A wire network of seven cells at flux 1/6 per square

1 1 2 2 2 2
3 3 4 5 6 7

Equal digits mark the unit squares of one cell, and thin wires follow the cells' outlines. With f = 1/6 flux quanta per square, bound the lowest eigenvalue λ of (−i d/ds − a)², where a is the vector potential along a wire and junctions are Kirchhoff. In a superconductor, λ sets the Little–Parks shift of Tc.

Bounds are rounded outwards (lower ones down, upper ones up). Percentages come from the printed bounds.

From the picture's lower left corner, the junctions are at A(2, 2), B(0, 1), C(2, 1), D(3, 1), E(4, 1), F(5, 1), G(6, 1), H(2, 0), I(3, 0), J(4, 0), K(5, 0). A ring of length P whose flux is δ from an integer costs at least (2πδ/P)². Share out each wire's kinetic energy among rings:

cells enclosed | wires | P | flux | level | share | share×level ≥
1 | AB AC BC | 6 | 1/3 | π²/81 | 1/4 | 0.0304
2 | AC AG CD DE EF FG | 10 | 2/3 | π²/225 | 1/2 | 0.0219
3 | BC BH CH | 6 | 1/3 | π²/81 | 1/4 | 0.0304
4, 5 | CD CH DE EJ HI IJ | 6 | 1/3 | π²/81 | 1/4 | 0.0304
5, 6 | DE DI EF FK IJ JK | 6 | 1/3 | π²/81 | 1/4 | 0.0304
6, 7 | EF EJ FG GK JK | 6 | 1/3 | π²/81 | 1/4 | 0.0304
1, 2, 5, 6, 7 | AB AG BC CD DI GK IJ JK | 16 | 3/2 | π²/256 | 1/4 | 0.0096
2, 3, 4, 5, 6 | AC AG BC BH FG FK HI IJ JK | 16 | 3/2 | π²/256 | 1/4 | 0.0096

No wire's shares may exceed 1 in all, and each wire collects share×level from every ring through it. The phase θ is for later.

wire | cells beside it | ℓ | θ = 2πf∫x dy | share used | cost per probability
AB | 1 | 3 | 0 | 1/2 | 0.0304 + 0.0096 = 0.0400
AC | 1, 2 | 1 | −2π/3 | 1 | 0.0304 + 0.0219 + 0.0096 = 0.0619
AG | 2 | 5 | −2π | 1 | 0.0219 + 0.0096 + 0.0096 = 0.0411
BC | 1, 3 | 2 | 0 | 1 | 0.0304 + 0.0304 + 0.0096 + 0.0096 = 0.0800
BH | 3 | 3 | 0 | 1/2 | 0.0304 + 0.0096 = 0.0400
CD | 2, 4 | 1 | 0 | 1 | 0.0219 + 0.0304 + 0.0096 = 0.0619
CH | 3, 4 | 1 | −2π/3 | 1/2 | 0.0304 + 0.0304 = 0.0608
DE | 2, 5 | 1 | 0 | 1 | 0.0219 + 0.0304 + 0.0304 = 0.0827
DI | 4, 5 | 1 | −π | 1/2 | 0.0304 + 0.0096 = 0.0400
EF | 2, 6 | 1 | 0 | 1 | 0.0219 + 0.0304 + 0.0304 = 0.0827
EJ | 5, 6 | 1 | −4π/3 | 1/2 | 0.0304 + 0.0304 = 0.0608
FG | 2, 7 | 1 | 0 | 1 | 0.0219 + 0.0304 + 0.0096 = 0.0619
FK | 6, 7 | 1 | −5π/3 | 1/2 | 0.0304 + 0.0096 = 0.0400
GK | 7 | 2 | −2π | 1/2 | 0.0304 + 0.0096 = 0.0400
HI | 4 | 1 | 0 | 1/2 | 0.0304 + 0.0096 = 0.0400
IJ | 5 | 1 | 0 | 1 | 0.0304 + 0.0304 + 0.0096 + 0.0096 = 0.0800
JK | 6 | 1 | 0 | 1 | 0.0304 + 0.0304 + 0.0096 + 0.0096 = 0.0800

The cheapest wire bounds the whole, so λ ≥ 0.0400, set by AB, BH, DI, FK, GK and HI. From above, London's trial state has constant modulus. If its phase winds (0, 1, 1, 0, 0, 0, 0) times around the cells, its loop currents 2πj obey Kirchhoff's equations, with lengths as resistances and winding − flux as the source:

6j₁ − j₂ − 2j₃ = −1/3
−j₁ + 10j₂ − j₄ − j₅ − j₆ − j₇ = 1 − 2/3
−2j₁ + 6j₃ − j₄ = 1 − 1/3
−j₂ − j₃ + 4j₄ − j₅ = −1/6
−j₂ − j₄ + 4j₅ − j₆ = −1/6
−j₂ − j₅ + 4j₆ − j₇ = −1/6
−j₂ − j₆ + 4j₇ = −1/6

Thus j ≈ (−0.0211, 0.0090, 0.0990, −0.0308, −0.0646, −0.0698, −0.0568), and Σj×(right side) ≈ 0.1130. Times 4π², over the total length 27, this gives λ ≤ 0.1653. The windings (0, 1, 0, 0, 0, 0, 0) give the next-lowest value, 0.1680.

Solving on each wire gives an exact count. The levels below k² number Σ⌊kℓ/π⌋ plus the negative pivots of the Hermitian matrix with diagonal Σ cot kℓ and off-diagonals −Σexp(iθ)/sin kℓ.

Here every kℓ is below π, so only the pivots count.

k | pivots, A to K | count
0.3299 | 3.50, 2.19, 6.39, 7.27, 7.45, 7.48, 2.36, 4.72, 4.71, 4.54, 0.0044 | 0
0.33 | 3.50, 2.19, 6.39, 7.27, 7.45, 7.48, 2.36, 4.71, 4.70, 4.53, −0.00059 | 1

The count gives 0.108834 ≤ λ ≤ 0.108900. The rings reach 37% of that upper bound, and London's exceeds it by 52%.

The three methods at this and other fields:

flux f | rings' bound, best shares | λ | London's bound | windings
1/16 | 0.0295 | 0.0491 to 0.0492 | 0.0523 | (0, 0, 0, 0, 0, 0, 0)
1/8 | 0.0457 | 0.0893 to 0.0894 | 0.102 | (0, 1, 0, 0, 0, 0, 0)
1/6 | 0.0413 | 0.108834 to 0.108900 | 0.166 | (0, 1, 1, 0, 0, 0, 0)
3/16 | 0.0567 | 0.119 to 0.120 | 0.173 | (0, 1, 1, 0, 0, 0, 0)
1/4 | 0.0649 | 0.142 to 0.143 | 0.266 | (0, 1, 1, 0, 0, 0, 0)
3/8 | 0.0669 | 0.143 to 0.144 | 0.318 | (1, 2, 1, 0, 0, 1, 0)
1/2 | 0.0508 | 0.0841 to 0.0842 | 0.273 | (1, 2, 1, 0, 1, 0, 1)